Ground state of a quantum tree with five Dirichlet ends

The wires are AB, BC, BD, CE, CF, FG, GH, DO, EO, GO of length 1; FI, DO, EO of length 2. On each, the Hamiltonian is −d²/dx². At an end marked O, ψ = 0. At the vertices A to I, ψ is continuous and its outgoing slopes add up to zero. Bound the lowest level λ₁.

Bounds are rounded outwards (lower ones down, upper ones up), and the tabulated energies are rounded up. Gaps come from the printed bounds.

The total length is 16, and cutting AB, FI or GH would isolate a part from O, so rearrangement onto an interval with one free end gives λ₁ ≥ π²/1024 ≥ 0.00963.

The torsion function w solves −w″ = 1. Its vertex values, named after the vertices, obey Σ(own − neighbour's)/ℓ = Σℓ/2, summed over a vertex's wires, of lengths ℓ:

2A − 2B = 1
−2A + 6B − 2C − 2D = 3
−2B + 6C − 2E − 2F = 3
−2B + 5D = 4
−2C + 5E = 4
−2C + 5F − 2G − I = 4
−2F + 6G − 2H = 3
−2G + 2H = 1
−F + I = 2

So (A, B, C, D, E, F, G, H, I) = (1714, 1557, 1612, 874, 896, 1912, 1270, 1427, 2540)/314.

wire | ℓ | w, with x from the first end | maximum | ∫w | ∫w²
AB | 1 | 857/157 − x²/2 | 5.459 at A | 5.292 | 28.0
BC | 1 | 1557/314 + 106x/157 − x²/2 | 5.187 at x = 106/157 | 5.130 | 26.3
BD | 1 | 1557/314 − 263x/157 − x²/2 | 4.959 at B | 3.954 | 16.0
CE | 1 | 806/157 − 559x/314 − x²/2 | 5.134 at C | 4.077 | 17.1
CF | 1 | 806/157 + 457x/314 − x²/2 | 6.089 at F | 5.695 | 32.5
FG | 1 | 956/157 − 485x/314 − x²/2 | 6.089 at F | 5.150 | 26.9
FI | 2 | 956/157 + 2x − x²/2 | 8.089 at I | 14.845 | 110.9
GH | 1 | 635/157 + x − x²/2 | 4.545 at H | 4.378 | 19.2
DO | 2 | 437/157 − 123x/314 − x²/2 | 2.783 at D | 3.450 | 7.3
DO | 1 | 437/157 − 717x/314 − x²/2 | 2.783 at D | 1.475 | 2.8
EO | 2 | 448/157 − 67x/157 − x²/2 | 2.854 at E | 3.520 | 7.6
EO | 1 | 448/157 − 739x/314 − x²/2 | 2.854 at E | 1.510 | 3.0
GO | 1 | 635/157 − 1113x/314 − x²/2 | 4.045 at G | 2.106 | 5.8

For a positive function, the least value of −w″/w is a lower bound (Barta), so λ₁ ≥ 1/max w ≥ 0.1236. As a trial state, w gives λ₁ ≤ ∫w/∫w² ≈ 60.58/303.4, at most 0.1997.

A bound on λ₂ comes from the trace of the Green function. Between vertices it is the inverse R of the conductance matrix, and 157R has the lower triangle

A: 302
B: 145 145
C: 75 75 120
D: 58 58 30 86
E: 30 30 48 12 82
F: 50 50 80 20 32 158
G: 25 25 40 10 16 79 118
H: 25 25 40 10 16 79 118 275
I: 50 50 80 20 32 158 79 79 472

Setting ψ = 0 at all vertices lowers no level, and reduces Σ1/λₙ by T = Σℓ(Rᵤᵤ + Rᵤᵥ + Rᵥᵥ)/3 = (592 + 340 + 289 + 250 + 358 + 355 + 1576 + 511 + 172 + 86 + 164 + 82 + 118)/471 = 1631/157. It leaves the lowest levels π²/4 and π²/4. So 1/λ₁ ≤ T + 4/π², or λ₁ ≥ 0.09264, and 1/λ₂ ≤ T + 8/π² − 1/0.1997, or λ₂ ≥ 0.161. That fails to clear 0.1997.

Grounding one more vertex (ψ = 0 there) gives a lowest level of at most λ₂. The new torsion function peaks at 7.185 for A, 185/29 for B, 14/3 for C, 320/43 for D, 286/41 for E, 3.532 for F, 5.381 for G, 6.784 for H and 4.602 for I. With F grounded it has A = 279/79, B = 479/158, C = 162/79, D = 159/79, E = 128/79, G = 1, H = 3/2, I = 2 and peaks at A, so Barta gives λ₂ ≥ 0.283.

With more digits, the energy of w is 60.5817/303.367 ≈ 0.199698, and its variance is 16/303.367 − 0.199698² ≈ 0.012862. Temple's bound is 0.199698 − 0.012862/(0.283 − 0.199698), so λ₁ ≥ 0.0452, no better than Barta's 0.1236. Each further step solves −v″ = w and replaces w by v. The table gives its energy and variance, and Temple's bound both with λ₂ ≥ 0.283 and with λ₂ ≥ 0.46, which an exact count of levels proves.

step | upper | variance | lower, with 0.283 | with 0.46 | smaller gap/upper | time so far
1 | 0.1997 | 0.012862 | 0.0452 | 0.1502 | 25% | <1 ms
2 | 0.18778 | 0.000485 | 0.1826 | 0.1859 | 1.0% | 2 ms
3 | 0.186562 | 6.2×10⁻⁵ | 0.18591 | 0.18633 | 0.12% | 4 ms
4 | 0.186379 | 9.7×10⁻⁶ | 0.186278 | 0.186343 | 0.019% | 6 ms